One electron on the bare nuclei of C₃H₅NO (SMILES O=CC1CN1)

The 10 nuclei of C₃H₅NO are fixed by this idealized Z-matrix, in bohr and degrees:
O1
C2 O1 2.3
C3 C2 2.8 O1 122
C4 C3 2.85 C2 121 O1 35
N5 C4 2.75 C3 60 C2 −100
H6 C2 2.1 O1 122 C3 180
H7 C3 2.05 C2 116 O1 −175
H8 C4 2.05 C3 118 N5 −105
H9 C4 2.05 C3 119 N5 105
H10 N5 1.95 C3 109 C4 −105
One nonrelativistic electron in ℝ³ has H = −½Δ − Σ Zᵢ/rᵢ in atomic units. We enclose the deepest levels of this ion, C₃H₅NO³⁷⁺.

Bounds are rounded outwards (lower ones down, upper ones up). Percentages come from the printed numbers.

Near a nucleus Z, the other 9 attract by Φ + U₁ + U₂ + …, where the multipole Uₗ has the angular mean square (Mₗrˡ)²/(2l+1), so M₁ is the field. Its 1s level should be near e = −Z²/2 − Φ. Distances are shown rounded, but all sums use them unrounded.
O1: Φ = 6/2.3 + 6/4.47 + 6/5.66 + 7/5.31 + 1/3.85 + 1/6.21 + 1/7.67 + 1/5.33 + 1/4.38 ≈ 7.298, so e ≈ −39.298. The fields, 1.1 from C2, 0.30 from C3, 0.25 from N5, 0.19 from C4 and 5 more, combine to M₁ = 1.81; M₂ = 0.543 and M₃ = 0.214.
C2: Φ = 8/2.3 + 6/2.8 + 6/4.92 + 7/4.68 + 1/2.1 + 1/4.13 + 1/6.67 + 1/5.32 + 1/4.62 ≈ 9.609, so e ≈ −27.609. The fields, 1.5 from O1, 0.77 from C3, 0.32 from N5, 0.25 from C4 and 5 more, combine to M₁ = 1.44; M₂ = 0.679 and M₃ = 0.369.
C3: Φ = 8/4.47 + 6/2.8 + 6/2.85 + 7/2.80 + 1/4.17 + 1/2.05 + 1/4.22 + 1/4.24 + 1/3.90 ≈ 9.994, so e ≈ −27.994. The fields, 0.89 from N5, 0.77 from C2, 0.74 from C4, 0.40 from O1 and 5 more, combine to M₁ = 1.31; M₂ = 0.403 and M₃ = 0.247.
C4: Φ = 8/5.66 + 6/4.92 + 6/2.85 + 7/2.75 + 1/6.63 + 1/4.18 + 2×1/2.05 + 1/3.92 ≈ 8.904, so e ≈ −26.904. The fields, 0.93 from N5, 0.74 from C3, 0.25 from O1, 0.25 from C2 and 5 more, combine to M₁ = 1.65; M₂ = 0.383 and M₃ = 0.204.
N5: Φ = 8/5.31 + 6/4.68 + 6/2.80 + 6/2.75 + 1/6.47 + 1/4.21 + 1/4.08 + 1/4.09 + 1/1.95 ≈ 8.507, so e ≈ −33.007. The fields, 0.79 from C4, 0.76 from C3, 0.28 from O1, 0.27 from C2 and 5 more, combine to M₁ = 1.77; M₂ = 0.315 and M₃ = 0.161.

Cutting space into disjoint balls and their exterior, with Neumann conditions, lowers every level. For a nucleus alone in a ball of radius d, the slopes of hydrogen's regular s and p solutions at Zd give floors, in units of Z²: O (d = 1) has its first two levels above −0.501×64 and −0.159×64; N (d = 0.8) has its first two levels above −0.503×49 and −0.181×49; C (d = 0.9) has its first two levels above −0.504×36 and −0.183×36; H (d = 0.6) has no level under −2.557. In C3's ball the others attract by at most Σ Z/(distance − 0.9) ≈ 8/3.57 + 6/1.9 + 6/1.95 + 7/1.90 + 1/3.27 + 1/1.15 + 1/3.32 + 1/3.34 + 1/3.000, which rounds up to 14.3. The exterior's potential is harmonic, so it is lowest on some ball's surface. For each ball, here are that attraction, the floors under its first two levels, and the floor under the potential on its surface.
ball | others | first | second | surface
O1 | 10.5 | −42.6 | −20.7 | −18.5
C2 | 14.1 | −32.3 | −20.7 | −20.8
C3 | 14.3 | −32.5 | −20.9 | −21.0
C4 | 12.6 | −30.8 | −19.2 | −19.3
N5 | 11.4 | −36.1 | −20.3 | −20.2
H10 (the worst H) | 13.3 | −15.9 | – | −15.0
So at most 5 levels lie under ρ = −21, set by C3's surface, and the ground energy is at least −42.6, against −722 for the united atom.

With that count, Temple's lower bound lies about σ²/(−21 − e) under the energy of a trial function with variance σ². A plain 1s has σ² ≈ M₁²/Z² + 9M₂²/2Z⁴ + 45M₃²/Z⁶. The factor 1 + Σ Uₗ(1/(lZ²) + r/((l+1)Z)), over l ≤ L, cancels those multipoles and gains about 9M₁²/4Z⁴ + 15M₂²/2Z⁶ + 525M₃²/8Z⁸.
O1: σ² ≈ 1.81²/64 + 0.543²/910 + 0.214²/5825 ≈ 0.052, and with every remainder bounded it is at most 0.052, costing 0.052/18.3 = 0.0028. Polarizing gains 0.0018 + 8.4×10⁻⁶ + 1.8×10⁻⁷, and leaves σ² ≤ 0.00047, 3.8×10⁻⁵, 2.7×10⁻⁵ for L = 1, 2, 3.
C2: σ² ≈ 1.44²/36 + 0.679²/288 + 0.369²/1037 ≈ 0.059, and with every remainder bounded it is at most 0.061, costing 0.061/6.61 = 0.0092. Polarizing gains 0.0036 + 7.4×10⁻⁵ + 5.3×10⁻⁶, and leaves σ² ≤ 0.0021, 0.00035, 0.00016 for L = 1, 2, 3.
C3: σ² ≈ 1.31²/36 + 0.403²/288 + 0.247²/1037 ≈ 0.048, and with every remainder bounded it is at most 0.049, costing 0.049/6.99 = 0.0070. Polarizing gains 0.0030 + 2.6×10⁻⁵ + 2.4×10⁻⁶, and leaves σ² ≤ 0.00079, 0.00016, 8.3×10⁻⁵ for L = 1, 2, 3.
C4: σ² ≈ 1.65²/36 + 0.383²/288 + 0.204²/1037 ≈ 0.076, and with every remainder bounded it is at most 0.077, costing 0.077/5.90 = 0.013. Polarizing gains 0.0047 + 2.4×10⁻⁵ + 1.6×10⁻⁶, and leaves σ² ≤ 0.0012, 0.00026, 0.00021 for L = 1, 2, 3.
N5: σ² ≈ 1.77²/49 + 0.315²/534 + 0.161²/2614 ≈ 0.064, and with every remainder bounded it is at most 0.065, costing 0.065/12.0 = 0.0054. Polarizing gains 0.0029 + 6.3×10⁻⁶ + 3.0×10⁻⁷, and leaves σ² ≤ 0.00038, 8.1×10⁻⁵, 6.9×10⁻⁵ for L = 1, 2, 3.

Lehmann's method treats the 5 functions together: if (H−λ)(H−ρ) is negative on the span of m of them, m levels lie between λ and ρ. Terms between sites are bounded by Cauchy–Schwarz. This and Ritz's upper bounds take 0.6 s of interval arithmetic. The table has each level's enclosure without polarization, its widths before rounding as L grows, and the best enclosure.
level | near | L=0 | widths at L=1, 2, 3 | best | width/Φ
1 | O1 | [−39.3007, −39.2978] | 3×10⁻⁵, 2×10⁻⁶, 1×10⁻⁶ | [−39.299619, −39.299617] | 3×10⁻⁵%
2 | N5 | [−33.0129, −33.0074] | 3×10⁻⁵, 6×10⁻⁶, 5×10⁻⁶ | [−33.010398, −33.010392] | 7×10⁻⁵%
3 | C3 | [−28.0015, −27.9944] | 0.0001, 2×10⁻⁵, 1×10⁻⁵ | [−27.99748, −27.99746] | 0.0002%
4 | C2 | [−27.6178, −27.6085] | 0.0003, 5×10⁻⁵, 2×10⁻⁵ | [−27.61233, −27.61230] | 0.0003%
5 | C4 | [−26.918, −26.904] | 0.0002, 4×10⁻⁵, 3×10⁻⁵ | [−26.90926, −26.90922] | 0.0004%

The C levels spread over at least 1.08, from C3 up to C4. To more digits C4's e is in [−26.9044448, −26.9044447], so level 5 lies between 0.00477 and 0.00482 below it. The balls' −42.6 was 8.4% too low.